Ising network of five spins with a mode that stretches two bonds

With Pauli matrices X, Y, Z, and no cut-off on the quanta, whose energy is the unit,
H = h + a†a + gV(a + a†), g = 1,
h = 0.5(X₁ + X₂ + X₃ + X₄ + X₅) − 0.5(Z₁Z₂ + Z₂Z₃ + Z₂Z₄ + Z₂Z₅ + Z₃Z₄ + Z₃Z₅ + Z₄Z₅),
V = Z₂Z₅ + Z₃Z₄.
Enclose the lowest energy E.

Bounds are rounded outwards (lower ones down, upper ones up). Gaps come from the printed numbers.

h has the lowest level −4.056. With |A|² = A†A, dropping |a + gV|² leaves h − V² ≥ −7.857, where
V² = 2 + 2Z₂Z₃Z₄Z₅.
The bound ignores the commutators
C = [h, V] = −i(Y₂Z₅ + Z₂Y₅ + Y₃Z₄ + Z₃Y₄),
D = [V, C] = −2(X₂ + X₃ + X₄ + X₅),
C†C = 4 + 2(X₂X₅ + X₃X₄) + 2(Y₂Y₃Z₄Z₅ + Y₂Z₃Y₄Z₅ + Z₂Y₃Z₄Y₅ + Z₂Z₃Y₄Y₅).

Eigenstates have ⟨[H, Va]⟩ = ⟨(C − V)a − gV²⟩ = 0. Adding cg times this and its adjoint turns the square into |a + g(1 − c)V − gcC|², and leaves h − g²[(1 + c²)V² − c(1 − c)D + c²C†C]. Its lowest level, a lower bound on E for any c, is at least −7.837 at c = 0.02, −7.830 at 0.03, −7.823 at 0.05, −7.847 at 0.1 and −7.926 at 0.15 (near the best of eleven values tried, 20 ms in all). For c = 0.05 the operator is
h − 1.0025V² + 0.0475D − 0.0025C†C = −2.015 + 0.5X₁ + 0.405(X₂ + X₃ + X₄ + X₅) − 0.5(Z₁Z₂ + Z₂Z₃ + Z₂Z₄ + Z₂Z₅ + Z₃Z₄ + Z₃Z₅ + Z₄Z₅) − 0.005(X₂X₅ + X₃X₄) − 0.005(Y₂Y₃Z₄Z₅ + Y₂Z₃Y₄Z₅ + Z₂Y₃Z₄Y₅ + Z₂Z₃Y₄Y₅) − 2.005Z₂Z₃Z₄Z₅.

The adiabatic bound works with the coordinate q = (a + a†)/2 instead. The zero-point energy of an oscillator of frequency κ gives a†a ≥ (1 − κ²)q² − (1 − κ)/2, and what is left can be minimized at each q. The lowest level of h + 2qV is concave in q, so it lies above its chords, and its slope is at most 4 in size. At q = −2.4, −2, …, 2.4 it is at least −13.387, −11.799, −10.214, −8.637, −7.07, −5.529, −4.057, −3, −3.638, −4.965, −6.439, −7.966, −9.52. With κ = 0.05 the worst piece is −3.874 + 3.9625q + 0.9975q² − 0.475, at q ≈ −1.986, so E ≥ −8.285. A finer and wider grid gives −8.284 at κ = 0.05, and a coherent state at q = −2 gives E ≤ −7.798.

Ritz gives −5.476 with 1 quantum, −6.309 with 2, −7.201 with 4, −7.744 with 8 and −7.8017597 with 16. From below, E ≥ x if every 32×32 pivot Fₙ = h + n − x − (n + 1)g²VFₙ₊₁⁻¹V is positive, where a completed square shows Fₙ ≥ n/2 for large n. With that and Ritz at 36 quanta, E is in [−7.8017694, −7.8017693] (90 ms). Relative to the shift from h's level (≈ 3.75) the gaps are 1.5% (square), 0.57% (commutator) and 13% (adiabatic).

uncertified means | h | V² | D | C†C
lowest level at c = 0 | −3.94 | 3.91 | 1.28 | 3.99
at c = 0.05 | −3.91 | 3.94 | 0.99 | 4.03
Ritz state, with ⟨a†a⟩ ≈ 3.9 | −3.87 | 3.96 | 0.77 | 4.18

As g varies, with the lower bounds on the left:
g | square | commutator (c) | adiabatic (κ) | E | coherent state
0.25 | −4.281 | −4.271 (0.1) | −4.570 (0.55) | [−4.261, −4.260] | −4.254
0.5 | −4.972 | −4.943 (0.1) | −5.349 (0.25) | [−4.921, −4.920] | −4.911
0.75 | −6.159 | −6.127 (0.05) | −6.565 (0.1) | [−6.098, −6.097] | −6.091
1 | −7.857 | −7.823 (0.05) | −8.284 (0.05) | [−7.802, −7.801] | −7.798
1.5 | −12.794 | −12.770 (0.03) | −13.253 (0.05) | [−12.756, −12.755] | −12.754
2 | −19.761 | −19.745 (0.02) | −20.236 (0) | [−19.737, −19.736] | −19.735